Testing a local energy checked on a grid for a cosh-type well on the line

(a) A particle on the line has H = −d²/dx² + V with V = (1/4) cosh⁴x + 16 sech⁶x (ħ²/2m = 1). E₀ is its lowest energy. The ground state has no node, so work among even states. Put y = sech²x ∈ (0, 1], so that y′ = −2y tanh x, tanh²x = 1 − y and V = 1/(4y²) + 16y³. Let C be the least value of Hξ/ξ at y = 1/2, 3/4 and 1, where ξ > 0 has −ξ′/ξ = (2/y − 8y²) tanh x. Prove or refute the claim E₀ ≥ C.
(b) As in (a), with V = (1/2) cosh⁴x + 16 sech⁶x (which becomes 1/(2y²) + 16y³) and −ξ′/ξ = (2/y − 15y²/2) tanh x.

Bounds are rounded outwards (lower ones down, upper ones up), and in the proof C is rounded towards E₀. Gaps and percentages come from the rounded numbers as printed.

(a) The local energy is 1/(4y²) + 16y³ + (4/y − 2 + 32y² − 40y³) − (4/y² − 4/y − 32y + 32y² + 64y⁴ − 64y⁵) = −15/(4y²) + 8/y − 2 + 32y − 24y³ − 64y⁴ + 64y⁵, with the values
  y = 1/2: −15 + 16 − 2 + 16 − 3 − 4 + 2 = 10
  y = 3/4: −20/3 + 32/3 − 2 + 24 − 81/8 − 81/4 + 243/16 = 173/16
  y = 1: −15/4 + 8 − 2 + 32 − 24 − 64 + 64 = 41/4
so C = 10. But at y = 1/3 it is −135/4 + 24 − 2 + 32/3 − 8/9 − 64/81 + 64/243 = −2429/972, which is lower, so Barta's inequality with ξ does not give C.

Take ψ = (1 − y)φ with φ = sech³x, so that ψ′/φ = (5y − 3) tanh x. Averaging over the normalized φ², ⟨yⁿ⁺¹⟩/⟨yⁿ⟩ = 2(n + 3)/(2n + 7), so ⟨1/y²⟩ = 15/8, ⟨1/y⟩ = 5/4, ⟨y⟩ = 6/7, ⟨y²⟩ = 16/21, ⟨y³⟩ = 160/231, ⟨y⁴⟩ = 640/1001 and ⟨y⁵⟩ = 256/429. Then
  norm = ⟨1 − 2y + y²⟩ = 1 − 12/7 + 16/21 = 1/21
  kinetic = ⟨9 − 39y + 55y² − 25y³⟩ = 9 − 234/7 + 880/21 − 4000/231 = 37/231
  potential = ⟨1/(4y²) − 1/(2y) + 1/4 + 16y³ − 32y⁴ + 16y⁵⟩ = 15/32 − 5/8 + 1/4 + 2560/231 − 20480/1001 + 4096/429 = 25393/96096
and E₀ ≤ (37/231 + 25393/96096)/(1/21) = 40785/4576 < 8.92. That is less than C, so the claim is false.

A valid lower bound. For real W(x), integrating ‖ψ′ + Wψ‖² by parts gives H = A†A + U, with A = d/dx + W and U = V + W′ − W². As A†A ≥ 0, E₀ ≥ inf U, and a number lies under U if the difference can be written with no negative term. With W = (a/y + by²) tanh x, U = (1/4 − a²)/y² + (a² + 2a)/y − a − 2aby + (2ab − 4b)y² + (5b + 16)y³ − b²y⁴ + b²y⁵, and inf U is largest near a = 0.500 and b = −6.58. For W = (1/(2y) − 20y²/3) tanh x,
  W′ = 1/y − 1/2 + 80y²/3 − 100y³/3 and W² = 1/(4y²) − 1/(4y) − 20y/3 + 20y²/3 + 400y⁴/9 − 400y⁵/9
  U = 5/(4y) − 1/2 + 20y/3 + 20y² − 52y³/3 − 400y⁴/9 + 400y⁵/9
  y(U − 521/80) = 5/4 − 561y/80 + 20y²/3 + 20y³ − 52y⁴/3 − 400y⁵/9 + 400y⁶/9 = (y − 3/4)²[(y − 3/10)²(46/3 + 440y/9 + 400y²/9) + (y − 3/5)² + 23/300] + (73/80)(y − 1/2)² ≥ 0
so E₀ ≥ 521/80 > 6.51.

So 6.51 ≤ E₀ ≤ 8.92, a gap of 54% of the zero-point energy (4.48). Numerically (uncertified) E₀ ≈ 7.070. On the same scale the lower bound misses it by 13%, and the upper by 41%. C = 10 lies above the numerical E₀ by 65% of that scale.

(b) The local energy is 1/(2y²) + 16y³ + (4/y − 2 + 30y² − 75y³/2) − (4/y² − 4/y − 30y + 30y² + 225y⁴/4 − 225y⁵/4) = −7/(2y²) + 8/y − 2 + 30y − 43y³/2 − 225y⁴/4 + 225y⁵/4, with the values
  y = 1/2: −14 + 16 − 2 + 15 − 43/16 − 225/64 + 225/128 = 1351/128
  y = 3/4: −56/9 + 32/3 − 2 + 45/2 − 1161/128 − 18225/1024 + 54675/4096 = 421159/36864
  y = 1: −7/2 + 8 − 2 + 30 − 43/2 − 225/4 + 225/4 = 11
so C = 1351/128 > 10.55. But at y = 1/3 it is −63/2 + 24 − 2 + 10 − 43/54 − 25/36 + 25/108 = −41/54, which is lower, so Barta's inequality with ξ does not give C.

Take ψ = (1 − 5y/6)φ with φ = sech³x, so that ψ′/φ = (25y/6 − 3) tanh x. Averaging over the normalized φ², ⟨yⁿ⁺¹⟩/⟨yⁿ⟩ = 2(n + 3)/(2n + 7), so ⟨1/y²⟩ = 15/8, ⟨1/y⟩ = 5/4, ⟨y⟩ = 6/7, ⟨y²⟩ = 16/21, ⟨y³⟩ = 160/231, ⟨y⁴⟩ = 640/1001 and ⟨y⁵⟩ = 256/429. Then
  norm = ⟨1 − 5y/3 + 25y²/36⟩ = 1 − 10/7 + 100/189 = 19/189
  kinetic = ⟨9 − 34y + 1525y²/36 − 625y³/36⟩ = 9 − 204/7 + 6100/189 − 25000/2079 = 223/2079
  potential = ⟨1/(2y²) − 5/(6y) + 25/72 + 16y³ − 80y⁴/3 + 100y⁵/9⟩ = 15/16 − 25/24 + 25/72 + 2560/231 − 51200/3003 + 25600/3861 = 55975/61776
and E₀ ≤ (223/2079 + 55975/61776)/(19/189) < 10.09. That is less than C, so the claim is false.

A valid lower bound. With W = (a/y + by²) tanh x, U = (1/2 − a²)/y² + (a² + 2a)/y − a − 2aby + (2ab − 4b)y² + (5b + 16)y³ − b²y⁴ + b²y⁵, and inf U is largest near a = 0.707 and b = −5.71. For W = (11/(16y) − 23y²/4) tanh x,
  W′ = 11/(8y) − 11/16 + 23y² − 115y³/4 and W² = 121/(256y²) − 121/(256y) − 253y/32 + 253y²/32 + 529y⁴/16 − 529y⁵/16
  U = 7/(256y²) + 473/(256y) − 11/16 + 253y/32 + 483y²/32 − 51y³/4 − 529y⁴/16 + 529y⁵/16
  y²(U − 8263/1024) = 7/256 + 473y/256 − 8967y²/1024 + 253y³/32 + 483y⁴/32 − 51y⁵/4 − 529y⁶/16 + 529y⁷/16 = y(y − 1/2)²[(y − 2/3)²(1357/192 + 529y/12 + 529y²/16) + 16(y − 1/2)² + (671/6912 − 157y/1728)] + (39/1024)y(1 − y) + 7/256 ≥ 0
so E₀ ≥ 8263/1024 > 8.06.

So 8.06 ≤ E₀ ≤ 10.09, a gap of 41% of the zero-point energy (4.91). Numerically (uncertified) E₀ ≈ 8.828. On the same scale the lower bound misses it by 16%, and the upper by 26%. C ≈ 10.555 lies above the numerical E₀ by 35% of that scale.